How low can the lattice energy of rigid-ion Na₃P be, over all crystal structures?

Ions are modelled as classical hard spheres with central point charges: Na⁺ of radius 1 Å and P³⁻ of radius 2.1 Å. Two ions that don't overlap have the energy Z_i Z_j/r, with r in Å, so the unit is e²/(4πε₀ Å), about 14.4 eV. The radii only define a model, which needn't reproduce a real compound. Bound E₀, the infimum of the Ewald energy per formula unit over all periodic arrangements with the composition Na₃P, at any density and with any cell.

Bounds are rounded outwards (lower ones down, upper ones up). Gaps and the bounds on M come from the printed energy bounds.

Onsager spreads each charge over its ion's surface. By Newton's theorem no pair energy changes, and the total with the self-energies Z²/(2R) is a nonnegative field energy. So E₀ ≥ −(3/1 + 9/2.1)/2 ≈ −(3 + 4.2857)/2 ≥ −3.643. Shells of like sign may overlap, since that only lowers their repulsion. So the cations' shells can grow by δ if the anions' shrink by δ. The best δ solves 3/(1 + δ)² = 9/(2.1 − δ)², and δ = 0.13 gives E₀ ≥ −(3/1.13 + 9/1.97)/2 ≈ −(2.6549 + 4.5685)/2 ≥ −3.612.

The contact distances are Na–Na 2, Na–P 3.1, P–P 4.2, and the radius ratio is 0.48. Each structure type (or its antitype) below has its free parameters tuned within a range and is shrunk until ions touch. Only the nearest shells are listed.
type | P around Na | touching, to 0.5% | volume (Å³) | E, at most
BiF₃ | 2.67 at 3.10, 2 at 3.58 | Na–P | 91.7 | −3.090
AuCu₃ | 4 at 3.10, 8 at 5.37 | Na–P | 84.3 | −3.085
Y(OH)₃ (c/a = 0.63) | 3 at 3.10, 1 at 4.84 | Na–P | 131 | −3.047
Na₃As (c/a = 1.63) | 1.67 at 3.10, 2 at 3.35 | Na–P | 109 | −3.023
Li₃N (c/a = 1.16) | 2.67 at 3.10, 6 at 6.20 | Na–P | 155 | −3.015
ReO₃ | 2 at 3.10, 8 at 6.93 | Na–P | 238 | −2.888
The first is Fm-3m with a = 7.159, P at (0, 0, 0), Na at (1/2, 1/2, 1/2) and (1/4, 1/4, 1/4).
The BiF₃ type lies 0.522 above the better smearing bound. No shells overlap in it, so all of that is field energy.

More generally, replace each pair energy by a smooth h_ij(r) that is no larger beyond contact. If the matrix of Fourier transforms ĥ_ij(k) is positive semidefinite, the sum of h over all pairs and self-pairs is a sum of squares over k, so E₀ ≥ −[3h_NaNa(0) + h_PP(0)]/2. A semidefinite program takes h_ij as a Gaussian-smoothed pair energy plus a polynomial in r² times a Gaussian, and interval arithmetic verifies it. Its dual is the relaxed optimum, a set of neighbour shells (uncertified, and counted only above 0.02 neighbours) that no crystal need have. Gaps are relative to the best lattice energy found.
method | P touching Na | h_NaNa(0), h_PP(0) | lower bound | gap | seconds (per Gaussian width)
ionic radii | – | 1.000, 4.286 | −3.643 | 18% | –
shifted radii | – | 0.885, 4.569 | −3.612 | 17% | –
degree 3 | 4.86 | 0.7614, 4.4092 | −3.347 | 8.3% | 0.2
degree 7 | 4.72 | 0.761, 4.231 | −3.257 | 5.4% | 0.2
degree 15 | 4.59 | 0.7624, 4.2094 | −3.249 | 5.1% | 0.4
degree 23 | 4.59 | 0.7623, 4.2093 | −3.249 | 5.1% | 0.9
So −3.249 ≤ E₀ ≤ −3.090.

nearest shells | relaxed optimum | BiF₃ type
Na around Na | 8.45 at 3.04, 18.6 at 4.89 | 5.33 at 3.10, 4 at 3.58
P around Na | 4.59 at 3.10, 10.3 at 5.67 | 2.67 at 3.10, 2 at 3.58
P around P | 13.2 at 4.87, 4.8 at 7.23 | 12 at 5.06, 6 at 7.16
Without the hard cores between like charges, the gap grows by less than a hundredth of itself.

Write E = −3M/3.1, so that M is the Madelung constant at the contact distance. The BiF₃ type has M ≥ 3.193, and no arrangement of these ions has M > 3.358.